Vibrational levels v = 0 to 6 of ⁹Be²⁷Al⁺

The ¹Σ⁺ state of ⁹Be²⁷Al⁺, not rotating, is modelled in cm⁻¹ on the whole line by

H = −3.019 d²/dx² + V, V = 4921y² − 120y³ + 340y⁴ + 230y⁵ + 100y⁶, y = 1 − e⁻ˣ < 1.

Here x = 1.1(r − 2.837) for a bond length r in Å, and the reduced mass 6.7557 u gives the kinetic coefficient K = 3.019. V was fitted to B3LYP/def2-TZVPP energies from 2.42 to 3.70 Å (rms error 0.2 cm⁻¹ about its unrounded minimum) and made to keep a single well outside that range; the rounded numbers define H.

Enclose the eigenvalues E₀ < … < E₆. Could a single Morse curve have these 7 levels? All claims are about this model, not about experiment.

Bounds, including derived ones and any figure marked "at least", are rounded outwards (lower ones down, upper ones up). Unless stated otherwise, widths and differences come from the printed numbers.

A lower bound on E₆ from a trial function needs one on E₇ first. The Morse curve M = 5050(y − 0.001)² − 14 lies under V, since V − M ≈ 13.99 + 10.1y − 129y² − 120y³ + 340y⁴ + 230y⁵ + 100y⁶ is never negative for y ≤ 1 (Sturm's theorem). Its levels, 246.702(v + ½) − 3.019(v + ½)² − 14, are lower bounds by the min–max principle: E₀ ≥ 108.5, E₁ ≥ 349.2, E₂ ≥ 583.8, E₃ ≥ 812.4, E₄ ≥ 1035.0, E₅ ≥ 1251.5, E₆ ≥ 1462.0 and E₇ ≥ 1666.4.

As trial functions take φ_v = exp(−(40.25 − v)x − 40.8e⁻ˣ) L_v^(80.5 − 2v)(81.6e⁻ˣ), with L a Laguerre polynomial. They are the eigenfunctions of a Morse curve close to 5025.5(y − 0.00123)², and their mean energies ε and variances σ² are rational. Kato's inequalities, ε − σ²/(β − ε) ≤ E_v ≤ ε + σ²/(ε − α) for E_(v−1) ≤ α < ε < β ≤ E_(v+1), pass each level's best bound so far to its neighbour. Going down, the first step is 1468.0135 − 16.97/(1666.4 − 1468.0135) for E₆. Going up from E₀ ≤ 121.275, the first step is 359.4409 + 4.633/238.1659 for E₁.

v | ε | σ² | lower | upper
0 | 121.2748 | 2.673 | 121.263 | 121.275
1 | 359.4409 | 4.633 | 359.421 | 359.461
2 | 592.0581 | 7.151 | 592.026 | 592.089
3 | 819.1788 | 9.082 | 819.137 | 819.219
4 | 1040.8507 | 10.11 | 1040.803 | 1040.897
5 | 1257.1163 | 11.57 | 1257.061 | 1257.170
6 | 1468.0135 | 16.97 | 1467.927 | 1468.094

Lehmann's method uses all functions at once: if (H − λ)(H − 1666.4) is negative on a j-dimensional space, at least j levels lie between λ and 1666.4, and as at most 7 lie below that, E_(7−j) > λ. Take exp(−(34.25 + k)x − 40.8e⁻ˣ) for k = 0, …, N − 1, which span φ₀ to φ₆ at N = 7. With Ritz values from above, the widths for some of the levels, in parts per million of the fundamental (238.2 cm⁻¹), are as follows. The first row is the table above, and the others are taken before rounding. Only the first row's time includes optimizing the exponents.

functions | E₀ | E₁ | E₃ | E₄ | E₅ | E₆ | time
one each | 50 | 170 | 340 | 390 | 460 | 700 | 700 ms
N = 7 | 0.013 | 0.34 | 10 | 34 | 83 | 320 | 9 ms
N = 11 | <0.001 | <0.001 | <0.001 | 0.0014 | 0.031 | 63 | 10 ms
N = 15 | <0.001 | <0.001 | <0.001 | <0.001 | <0.001 | 0.016 | 20 ms

Combining the same 7 functions divides the width by 3800 for E₀, and by 2.2 for E₆. For v = 4, ε is provably below E_v (by 0.0011), so the mean alone would have been a false upper bound. The best of these enclosures for ⁹Be²⁷Al⁺, rounded outwards, are:

v | E_v | E_v − 2E_(v−1) + E_(v−2)
0 | [121.26844, 121.26845] | –
1 | [359.43409, 359.43410] | –
2 | [592.05299, 592.05300] | [−5.54677, −5.54673]
3 | [819.17732, 819.17733] | [−5.49459, −5.49455]
4 | [1040.85180, 1040.85181] | [−5.44987, −5.44983]
5 | [1257.11433, 1257.11434] | [−5.41197, −5.41193]
6 | [1467.99659, 1467.99660] | [−5.38029, −5.38025]

A Morse spectrum has equal second differences, so these levels are not one. Extrapolating it from the lowest three gives 15E₂ − 24E₁ + 10E₀ for v = 6. That lies in [1467.06085, 1467.06134], and is too low by at least 0.93 cm⁻¹.

Gaps and ratios use the printed bounds unless stated. Intermediate decimals and uncertified values are each rounded from full precision.